Slicing a valley into transverse oscillators

(a) A particle in two dimensions has H = −∇² + V with V = x⁴/2 − 3x + (3x² + 2)²y² (ħ²/2m = 1). E₀ is its lowest energy. Bound E₀ from below by solving for y at fixed x, and from above by a trial state.
(b) As in (a), with V = x⁴/2 − 3x + (4x² + 2)²y².

Bounds are rounded outwards (lower ones down, upper ones up). Gaps and percentages come from the rounded numbers as printed.

(a) At fixed x the y oscillator has energy at least 3x² + 2. So E₀ is at least the lowest level of a particle on the line, for which now V = x⁴/2 + 3x² − 3x + 2. For real W(x), integrating ‖ψ′ + Wψ‖² by parts gives H = A†A + U, with A = d/dx + W and U = V + W′ − W². As A†A ≥ 0, E₀ ≥ inf U, and a number lies under U if the difference can be written with no negative term.

With W = ax, U = x⁴/2 + (3 − a²)x² − 3x + a + 2, and inf U is largest near a = 1.11. For W = x,
  W′ = 1 and W² = x²
  U = x⁴/2 + 2x² − 3x + 3
  U − 15/8 = x⁴/2 + 2x² − 3x + 9/8 = 2(x − 3/4)² + x⁴/2 ≥ 0
so E₀ ≥ 15/8 > 1.87.

With W = bx + a, U = x⁴/2 + (3 − b²)x² − (2ab + 3)x − a² + b + 2, and inf U is largest near a = −0.807 and b = 1.86. For W = 29x/16 − 13/16,
  W′ = 29/16 and W² = 841x²/256 − 377x/128 + 169/256
  U = x⁴/2 − 73x²/256 − 7x/128 + 807/256
  U − 49/16 = x⁴/2 − 73x²/256 − 7x/128 + 23/256 = (1/2)(x² − 1/3)² + (37/768)(x − 21/37)² + 25/1332 ≥ 0
so E₀ ≥ 49/16 > 3.06.

With W = kx² + bx + a, U = (1/2 − k²)x⁴ − 2bkx³ + (−2ak − b² + 3)x² + (−2ab + 2k − 3)x − a² + b + 2, and inf U is largest near a = −0.757, b = 1.77 and k = 0.199. For W = x²/4 + 7x/4 − 3/4,
  W′ = x/2 + 7/4 and W² = x⁴/16 + 7x³/8 + 43x²/16 − 21x/8 + 9/16
  U = 7x⁴/16 − 7x³/8 + 5x²/16 + x/8 + 51/16
  U − 19/6 = 7x⁴/16 − 7x³/8 + 5x²/16 + x/8 + 1/48 = (7/16)(x² − x − 1/6)² + (1/48)(x − 1/2)² + 1/288 ≥ 0
so E₀ ≥ 19/6 > 3.16.

Upper bound, in the plane. Under ψ², let x and y be independent Gaussians with variances α and β, and means x₀ and 0. The Gaussian has ⟨H⟩ = 1/(4α) + 1/(4β) + x₀⁴/2 + 3x₀²α + 3α²/2 − 3x₀ + β(9x₀⁴ + 54x₀²α + 12x₀² + 27α² + 12α + 4), and α = 1/5, β = 3/20 and x₀ = 3/10 give E₀ ≤ 5/4 + 5/3 − 15639/20000 + 288147/200000 < 3.58.

So 3.16 ≤ E₀ ≤ 3.58, a gap of 7.1% of the zero-point energy (5.90). Numerically (uncertified) E₀ ≈ 3.325. On the same scale the lower bounds 1.87, 3.06 and 3.16 miss it by 25%, 4.5% and 2.8%, and the upper by 4.3%. The problem on the line has its level near 3.250, so slicing causes 45% of the best lower bound's miss.

(b) At fixed x the y oscillator has energy at least 4x² + 2. So E₀ is at least the lowest level of a particle on the line, for which now V = x⁴/2 + 4x² − 3x + 2.

With W = ax, U = x⁴/2 + (4 − a²)x² − 3x + a + 2, and inf U is largest near a = 1.37. For W = x,
  W′ = 1 and W² = x²
  U = x⁴/2 + 3x² − 3x + 3
  U − 9/4 = x⁴/2 + 3x² − 3x + 3/4 = 3(x − 1/2)² + x⁴/2 ≥ 0
so E₀ ≥ 9/4 = 2.25.

With W = bx + a, U = x⁴/2 + (4 − b²)x² − (2ab + 3)x − a² + b + 2, and inf U is largest near a = −0.719 and b = 2.09. For W = 21x/10 − 7/10,
  W′ = 21/10 and W² = 441x²/100 − 147x/50 + 49/100
  U = x⁴/2 − 41x²/100 − 3x/50 + 361/100
  U − 139/40 = x⁴/2 − 41x²/100 − 3x/50 + 27/200 = (1/2)(x² − 1/2)² + (9/100)(x − 1/3)² ≥ 0
so E₀ ≥ 139/40 > 3.47.

With W = kx² + bx + a, U = (1/2 − k²)x⁴ − 2bkx³ + (−2ak − b² + 4)x² + (−2ab + 2k − 3)x − a² + b + 2, and inf U is largest near a = −0.685, b = 2.04 and k = 0.147. For W = x²/6 + 2x − 2/3,
  W′ = x/3 + 2 and W² = x⁴/36 + 2x³/3 + 34x²/9 − 8x/3 + 4/9
  U = 17x⁴/36 − 2x³/3 + 2x²/9 + 32/9
  U − 709/200 = 17x⁴/36 − 2x³/3 + 2x²/9 + 19/1800 = (17/36)(x² − 12x/17 − 1/20)² + (4/135)(x − 9/16)² + 83x²/18360 ≥ 0
so E₀ ≥ 709/200 > 3.54.

Upper bound, in the plane. The Gaussian has ⟨H⟩ = 1/(4α) + 1/(4β) + x₀⁴/2 + 3x₀²α + 3α²/2 − 3x₀ + β(16x₀⁴ + 96x₀²α + 16x₀² + 48α² + 16α + 4), and α = 1/6, β = 1/6 and x₀ = 1/4 give E₀ ≤ 3/2 + 3/2 − 1037/1536 + 161/96 = 2049/512 < 4.01.

So 3.54 ≤ E₀ ≤ 4.01, a gap of 7.5% of the zero-point energy (6.28). Numerically (uncertified) E₀ ≈ 3.704. On the same scale the lower bounds 2.25, 3.47 and 3.54 miss it by 23%, 3.7% and 2.6%, and the upper by 4.9%. The problem on the line has its level near 3.608, so slicing causes 59% of the best lower bound's miss.